CO₄³⁷⁺ as an even chain of five: a lower bound from the local energy of a combination of Slater functions

An electron moves around these fixed nuclei, with positions (x, y, z) in bohr:
  1: charge 6 at (0, 0, −0.452)
  2: charge 8 at (0, 0, −0.252)
  3: charge 8 at (0, 0, −0.052)
  4: charge 8 at (0, 0, 0.148)
  5: charge 8 at (0, 0, 0.348)
E is the ground-state energy. In atomic units, without the constant repulsion between the nuclei, H = −∇²/2 + V, where V is the sum over the nuclei of −(charge)/(distance from the nucleus). Write Δ for ∇².
A variational calculation with many Gaussians gives E ≈ −149.5 (computed). The task is to prove a lower bound without a basis set.

Terms that are alike share a coefficient, and are written as sums:
  Σ is over all the nuclei
  Σ_C is over nucleus 3
  Σ_D is over nucleus 4
  Σ_K is over the pair (1, 2), 0.20 apart
  Σ_L is over the pair (2, 3), 0.20 apart
Inside a sum, a is the electron's distance from the first nucleus and b from the second. So |∇a| = 1 and Δa = 2/a, and c = ∇a·∇b is the cosine of the angle between the directions to the two nuclei. Also r² = x² + y² + z².

For a positive function P, which may have cusps but no kink across a surface, the local energy of φ = P is
  W = Hφ/φ = V − ΔP/(2P).
For any state ψ, integration by parts gives ⟨ψ|H − W|ψ⟩ = ∫|∇ψ − ψ∇φ/φ|²/2 ≥ 0, so E ≥ inf W (Barta's inequality). If P is a linear combination of fixed functions, W ≥ a given bound is one linear constraint on the coefficients for each point, so the best bound comes from linear programs, and needs no integrals. Only a few constraints are active. Adding a multiple of f to P changes W at the rate ((V − W)f − Δf/2)/P. The sum of these rates, weighted by the active constraints' Lagrange multipliers, is the rate at which the best bound starts to change, so it gives the coefficient's sign. The exception is an f that outgrows P far away, as a negative coefficient would then make P negative. Limits are for ε → 0⁺. Where W diverges, the constraint is that its leading coefficient is not negative, and the rates are those of that coefficient. The rates use the printed coefficients. Multipliers and optimized values are only computed. The multipliers add up to 1, apart from those where W diverges, and negligible ones are left out. “Proved” means that P > 0 and W ≥ the bound were verified for all configurations by interval arithmetic on boxes, with 1/r as a coordinate far away, and with each pole bounded through its coefficient. Proved bounds are rounded down, and the gaps and their percentages come from the bounds and E as printed.

Far away, W tends to −k²/2 if P falls off as exp(−kr), so the bound can only approach E if k ≤ √(−2E) ≈ 17.3. Start with equal orbitals on all the nuclei, P = Σ(exp(−15a)). At a nucleus, W has a pole with coefficient 15/P minus the charge. For one nucleus of each kind:
  nucleus 1: P ≈ 1.052, coefficient 8.259
  nucleus 2: P ≈ 1.102, coefficient 5.612
  nucleus 3: P ≈ 1.105, coefficient 5.575
  nucleus 4: P ≈ 1.102, coefficient 5.612
  nucleus 5: P ≈ 1.052, coefficient 6.259
No pole is negative, and E ≥ −193 is proved, which leaves a gap of 44 to the computed E. W is lowest at (0, 0, 0.05), 0.098 from nucleus 4, which is constraint (1).

Each new term comes from a scan of simple ones, with exponents and constants sized from the variational calculation. Every candidate in turn is added, with all the coefficients roughly optimized, and is set aside if that fails or makes them very large. One of the rest is picked by how close its bound comes to the computed E, with a penalty for a long formula. The other candidates shown are sampled afterwards, favouring those that gain, but leaving out any that beat it or nearly tie. Pairs of the candidates shown are tried too, though some may be skipped. A pair is kept only if it looks clearly better than those tried that include the term picked and have no tiny coefficient. These tries are reported only when they are adopted.

Round 1. About 160 candidates are tried for a term βf, including these:
  f = Σ_C(a² exp(−20a)), Δf = Σ_C((6 − 120a + 400a²) exp(−20a)).
  f = Σ_C(a² exp(−40a)), Δf = Σ_C((6 − 240a + 1600a²) exp(−40a)).
  f = Σ_K((b² − a²) exp(−40b)), Δf = Σ_K((80a²/b − 240b − 1600a² + 160ac + 1600b²) exp(−40b)).
  f = Σ_K((b² − a²) exp(−20b)), Δf = Σ_K((40a²/b − 120b − 400a² + 80ac + 400b²) exp(−20b)).
With all the coefficients optimized again:
  f | rate at (1) | best β | bound
  Σ_C(a² exp(−20a)) | 0.19 | 84 | −180
  Σ_C(a² exp(−40a)) | 0.021 | 130 | −191
  Σ_K((b² − a²) exp(−40b)) | 0.0012 | no gain (meaning under about 1% of what is left to gain)
  Σ_K((b² − a²) exp(−20b)) | 0.095 | no gain
Keep Σ_C(a² exp(−20a)), so that P = Σ(exp(−15a)) + β Σ_C(a² exp(−20a)).
With β = 80, E ≥ −181 is proved, which leaves a gap of 32.
At the optimum, the active constraints are:
  (1) (0, 0, 0.04), 0.092 from nucleus 3: multiplier 0.67
  (2) (0, 0, 0.005), 0.057 from nucleus 3: multiplier 0.33

Round 2. About 160 candidates are tried for a term γf, including these:
  f = Σ_L(ab exp(−7.5a − 7.5b)), Δf = Σ_L((2a/b + 2b/a − 15a(2 + c) − 15b(2 + c) + 2c + 112.5ab(1 + c)) exp(−7.5a − 7.5b)). It outgrows P far away, so γ ≥ 0.
  f = z exp(−15√(0.02 + r²))/(0.02 + r²), Δf = (−75z/((0.02 + r²)√(0.02 + r²)) − 10z/(0.02 + r²)² + 225r²z/(0.02 + r²)² + 75r²z/((0.02 + r²)²√(0.02 + r²)) + 8r²z/(0.02 + r²)³) exp(−15√(0.02 + r²)).
  f = Σ_K(ab exp(−7.5a − 7.5b)), Δf = Σ_K((2a/b + 2b/a − 15a(2 + c) − 15b(2 + c) + 2c + 112.5ab(1 + c)) exp(−7.5a − 7.5b)). It outgrows P far away, so γ ≥ 0.
  f = Σ_D(exp(−20a)), Δf = Σ_D((400 − 40/a) exp(−20a)).
With all the coefficients optimized again:
  f | rates at (1), (2) | weighted sum | best γ | bound
  Σ_L(ab exp(−7.5a − 7.5b)) | −0.012, −0.23 | −0.084 | no gain
  z exp(−15√(0.02 + r²))/(0.02 + r²) | 140, 20 | 100 | 0.015 | −179
  Σ_K(ab exp(−7.5a − 7.5b)) | −0.041, −0.076 | −0.053 | no gain
  Σ_D(exp(−20a)) | −12, −13 | −12 | −0.48 | −177
Keep Σ_D(exp(−20a)), so that P = Σ(exp(−15a)) + β Σ_C(a² exp(−20a)) + γ Σ_D(exp(−20a)).
With γ = −0.4 and β = 80, E ≥ −178 is proved, which leaves a gap of 29.
At the optimum, the active constraints are:
  (1) (0, 0, −0.144), 0.092 from nucleus 3: multiplier 0.6
  (2) (0, 0, −0.113), 0.061 from nucleus 3: multiplier 0.4
  (3) (ε, 0, 0.148), on nucleus 4: the coefficient of 1/ε in W, multiplier 0.07
One more step was tried here, but is left out, as it gained little or was not proved.

Round 3. So far k = 15. Try other values in P = Σ(exp(−ka)) + β Σ_C(a² exp(−20a)) + γ Σ_D(exp(−20a)), optimizing the coefficients for each:
  k = 12: −178.0
  k = 13: −176.4
  k = 15: −176.9
  k = 16: −181.1
  k = 17: −187.5
Keep k = 13, so that P = Σ(exp(−13a)) + β Σ_C(a² exp(−20a)) + γ Σ_D(exp(−20a)).
With γ = −0.28 and β = 50, E ≥ −178 is proved, which leaves a gap of 29.
The search went further, but those steps are left out, as each gained little or was not proved.

In all, P = Σ(exp(−13a)) + 50 Σ_C(a² exp(−20a)) − 0.28 Σ_D(exp(−20a))
gives E ≥ −178. The gap is 19% of the binding energy, −E.